Is the ground state in a magnetic field rotationally symmetric?

(a) A particle in the plane has H = −∇² − BL + B²r²/4 + v, with L its angular momentum, B = 3 and v = r²/4 − r. Let E(m) be its lowest energy with L = m. Without a field the ground state has m = 0. Prove or refute that it still has.
(b) As in (a), with v = 4r² − r.

Bounds are rounded outwards (lower ones down, upper ones up). Differences and percentages come from the rounded numbers as printed.

(a) For ψ = rᵐe^(imθ)f(r) with m ≥ 0, f is a radial function in 2m + 2 dimensions with V = v + B²r²/4 − mB, and E(−m) = E(m) + 2mB.

For m = 5, V = 5r²/2 − r − 15. The state f = e^(−a²r²/2) has ⟨rⁿ⁺²⟩/⟨rⁿ⟩ = (n + 12)/(2a²) and ⟨r⟩ = 693√π/(512a), and kinetic energy 6a². So ⟨H⟩ = 6a² + 15/a² − 693√π/(512a) − 15, which has a minimum near a = 1.23, and a = 5/4 gives E(5) ≤ 75/8 + 48/5 − 693√π/640 − 15 < 2.06.

For m = 0, V = 5r²/2 − r. For real W(r), integrating ‖ψ′ + Wψ‖² by parts gives H = A†A + U, with A = d/dr + W and U = V + div W − W², where div W = W′ + W/r (it is enough to treat ψ that vanish near r = 0). As A†A ≥ 0, E(0) ≥ inf U, and a number lies under U if the difference can be written with no negative term. With W = ar, U = (5/2 − a²)r² − r + 2a, and inf U is largest near a = 1.38. For W = 4r/3,
  div W = 8/3 and W² = 16r²/9
  U = 13r²/18 − r + 8/3
  U − 181/78 = 13r²/18 − r + 9/26 = (13/18)(r − 9/13)² ≥ 0
so E(0) ≥ 181/78 > 2.32.

So the claim is false. Uncertified, the levels for m = 0 to 5 are 2.436, 2.244, 2.141, 2.083, 2.052 and 2.041. The proved E(0) − E(5) ≥ 2.32 − 2.06 = 0.26 is 66% of the numerical difference.

(b) For m = 0, V = 25r²/4 − r. The state ψ = e^(−a²r²/2) has ⟨rⁿ⁺²⟩/⟨rⁿ⟩ = (n + 2)/(2a²) and ⟨r⟩ = √π/(2a), and kinetic energy a². So ⟨H⟩ = a² + 25/(4a²) − √π/(2a), which has a minimum near a = 1.54, and a = 3/2 gives E(0) ≤ 9/4 + 25/9 − √π/3 = 181/36 − √π/3 < 4.44.

For m = 1, V = 25r²/4 − r − 3. For real W(r), integrating ‖f′ + Wf‖² by parts gives H = A†A + U, with A = d/dr + W and U = V + div W − W², where div W = W′ + 3W/r (it is enough to treat f that vanish near r = 0). As A†A ≥ 0, E(1) ≥ inf U, and a number lies under U if the difference can be written with no negative term. With W = ar, U = (25/4 − a²)r² − r + 4a − 3, and inf U is largest near a = 2.39. For W = 12r/5,
  div W = 48/5 and W² = 144r²/25
  U = 49r²/100 − r + 33/5
  U − 1492/245 = 49r²/100 − r + 25/49 = (49/100)(r − 50/49)² ≥ 0
so E(1) ≥ 1492/245 > 6.08.

With the same W, each further unit of m adds 2W/r − B = 9/5 to U. So the bound holds for every m ≥ 1, and the claim is true here.

Uncertified, the levels for m = 0 to 2 are 4.431, 6.150 and 7.940. The proved E(1) − E(0) ≥ 6.08 − 4.44 = 1.64 is 95% of the numerical difference.